The quantum defect of the 1s nf series around a charge 2 with an inner particle of mass 20 and charge −1

In atomic units and in the continuum, with a fixed centre, H = p₁²/40 + p₂²/2 − 2/r₁ − 2/r₂ + 1/r₁₂. Write its levels with L = 3 and odd parity as −40 + εₙ, for n = 4, 5, …, and bound εₙ.

Final and intermediate bounds are rounded outwards (lower ones down, upper ones up), with their coefficients rounded in the safe direction. Gaps come from the printed bounds.

1. Projection. Let P put particle 1 in e^(−40r), at −40. States orthogonal to P lie above −10 − 2 = −12 even without repulsion. As ⟨r₁²⟩ = 3/1600 ≤ 0.0434², Pr₁₂P ≤ √(r² + 0.0434²)P, with r = r₂. By Cauchy–Schwarz 1/r₁₂ ≥ P(Pr₁₂P)⁻¹P, so the εₙ lie above the f levels of V = −2/r + 1/√(r² + 0.0434²).

2. Tangents. With y = r/0.0434, the repulsion is 0.0434f(y)/r², where f = y²/√(1 + y²). Its slope y(y² + 2)/(1 + y²)^(3/2) rises until y = √2 and then stays above 1, so f lies above its tangents of slope at most 1, whose coefficients are rounded down here. Each gives a Coulomb potential with a 1/r² term, which is solved by lowering ℓ and n by some δ. The rows include the best of six tangents tried.
At y = 8/15, the line 0.836y − 0.196 gives V ≥ −1.164/r − 0.00851/r², δ = 3.5 − √(3.5² − 0.01702) ≤ 0.00244 and ε₄ ≥ −1.164²/(2·3.99756²) ≥ −0.0423923.
At y = 3/4, the line 0.984y − 0.288 gives V ≥ −1.016/r − 0.0125/r², δ = 3.5 − √(3.5² − 0.025) ≤ 0.00358 and ε₄ ≥ −1.016²/(2·3.99642²) ≥ −0.0323159.
At y² = (√5 − 1)/2, the line y − 0.301 gives V ≥ −1/r − 0.0131/r², δ = 3.5 − √(3.5² − 0.0262) ≤ 0.00375 and ε₄ ≥ −1²/(2·3.99625²) ≥ −0.0313087.

3. Trial states. The cloud of e^(−40r) has the potential 1/r − (40 + 1/r)e^(−80r) < 1/r. So outer orbitals of charge 1 give εₙ ≤ −1/(2n²), by min–max. In particular ε₄ ≤ −1/32 = −0.03125.

Result: −0.0313087 ≤ ε₄ ≤ −0.03125. Relative to the fully screened binding energy, 1/32, the gaps are 35.7% (slope 0.836), 3.4% (slope 0.984) and 0.19% (slope 1). Higher up, with the best of these lines each time:
−0.020031 ≤ −1²/(2·4.99625²) ≤ ε₅ ≤ −1/50 = −0.02
−0.013907 ≤ −1²/(2·5.99625²) ≤ ε₆ ≤ −1/72 ≤ −0.013888
−0.0078199 ≤ −1²/(2·7.99625²) ≤ ε₈ ≤ −1/128 = −0.0078125
−0.00125047 ≤ −1²/(2·19.99625²) ≤ ε₂₀ ≤ −1/800 = −0.00125
Every member's quantum defect lies between 0 and 0.00375.

Second case. With a fixed centre, H = p₁²/40 + p₂²/2 − 3/r₁ − 3/r₂ + 1/r₁₂. Write its levels with L = 3 and odd parity as −90 + εₙ, for n = 4, 5, …, and bound εₙ.

1. Projection. Let P put particle 1 in e^(−60r), at −90. States orthogonal to P lie above −45/2 − 9/2 = −27 even without repulsion. As ⟨r₁²⟩ = 1/1200 ≤ 0.0289², Pr₁₂P ≤ √(r² + 0.0289²)P, with r = r₂. By Cauchy–Schwarz 1/r₁₂ ≥ P(Pr₁₂P)⁻¹P, so the εₙ lie above the f levels of V = −3/r + 1/√(r² + 0.0289²).

2. Tangents. With y = r/0.0289, the repulsion is 0.0289f(y)/r², where f = y²/√(1 + y²).
At y = 8/15, the line 0.836y − 0.196 gives V ≥ −2.164/r − 0.00567/r², δ = 3.5 − √(3.5² − 0.01134) ≤ 0.00163 and ε₄ ≥ −2.164²/(2·3.99837²) ≥ −0.146460.
At y = 3/4, the line 0.984y − 0.288 gives V ≥ −2.016/r − 0.00833/r², δ = 3.5 − √(3.5² − 0.01666) ≤ 0.00239 and ε₄ ≥ −2.016²/(2·3.99761²) ≥ −0.127160.
At y² = (√5 − 1)/2, the line y − 0.301 gives V ≥ −2/r − 0.00870/r², δ = 3.5 − √(3.5² − 0.0174) ≤ 0.00249 and ε₄ ≥ −2²/(2·3.99751²) ≥ −0.125156.

3. Trial states. The cloud of e^(−60r) has the potential 1/r − (60 + 1/r)e^(−120r) < 1/r. So outer orbitals of charge 2 give εₙ ≤ −2/n², by min–max. In particular ε₄ ≤ −1/8 = −0.125.

Result: −0.125156 ≤ ε₄ ≤ −0.125. Relative to the fully screened binding energy, 1/8, the gaps are 17.2% (slope 0.836), 1.7% (slope 0.984) and 0.12% (slope 1). Higher up, with the best of these lines each time:
−0.080080 ≤ −2²/(2·4.99751²) ≤ ε₅ ≤ −2/25 = −0.08
−0.055602 ≤ −2²/(2·5.99751²) ≤ ε₆ ≤ −1/18 ≤ −0.055555
−0.031270 ≤ −2²/(2·7.99751²) ≤ ε₈ ≤ −1/32 = −0.03125
−0.0050013 ≤ −2²/(2·19.99751²) ≤ ε₂₀ ≤ −1/200 = −0.005
Every member's quantum defect lies between 0 and 0.00249.

Third case. With a fixed centre, H = p₁²/40 + p₂²/2 − 4/r₁ − 4/r₂ + 1/r₁₂. Write its levels with L = 3 and odd parity as −160 + εₙ, for n = 4, 5, …, and bound εₙ.

1. Projection. Let P put particle 1 in e^(−80r), at −160. States orthogonal to P lie above −40 − 8 = −48 even without repulsion. As ⟨r₁²⟩ = 3/6400 ≤ 0.0217², Pr₁₂P ≤ √(r² + 0.0217²)P, with r = r₂. By Cauchy–Schwarz 1/r₁₂ ≥ P(Pr₁₂P)⁻¹P, so the εₙ lie above the f levels of V = −4/r + 1/√(r² + 0.0217²).

2. Tangents. With y = r/0.0217, the repulsion is 0.0217f(y)/r², where f = y²/√(1 + y²).
At y = 8/15, the line 0.836y − 0.196 gives V ≥ −3.164/r − 0.00426/r², δ = 3.5 − √(3.5² − 0.00852) ≤ 0.00122 and ε₄ ≥ −3.164²/(2·3.99878²) ≥ −0.313032.
At y = 3/4, the line 0.984y − 0.288 gives V ≥ −3.016/r − 0.00625/r², δ = 3.5 − √(3.5² − 0.0125) ≤ 0.00179 and ε₄ ≥ −3.016²/(2·3.99821²) ≥ −0.284513.
At y² = (√5 − 1)/2, the line y − 0.301 gives V ≥ −3/r − 0.00654/r², δ = 3.5 − √(3.5² − 0.01308) ≤ 0.00187 and ε₄ ≥ −3²/(2·3.99813²) ≥ −0.281514.

3. Trial states. The cloud of e^(−80r) has the potential 1/r − (80 + 1/r)e^(−160r) < 1/r. So outer orbitals of charge 3 give εₙ ≤ −9/(2n²), by min–max. In particular ε₄ ≤ −9/32 = −0.28125.

Result: −0.281514 ≤ ε₄ ≤ −0.28125. Relative to the fully screened binding energy, 9/32, the gaps are 11.3% (slope 0.836), 1.2% (slope 0.984) and 0.094% (slope 1). Higher up, with the best of these lines each time:
−0.18014 ≤ −3²/(2·4.99813²) ≤ ε₅ ≤ −9/50 = −0.18
−0.125078 ≤ −3²/(2·5.99813²) ≤ ε₆ ≤ −1/8 = −0.125
−0.070346 ≤ −3²/(2·7.99813²) ≤ ε₈ ≤ −9/128 ≤ −0.070312
−0.0112522 ≤ −3²/(2·19.99813²) ≤ ε₂₀ ≤ −9/800 = −0.01125
Every member's quantum defect lies between 0 and 0.00187.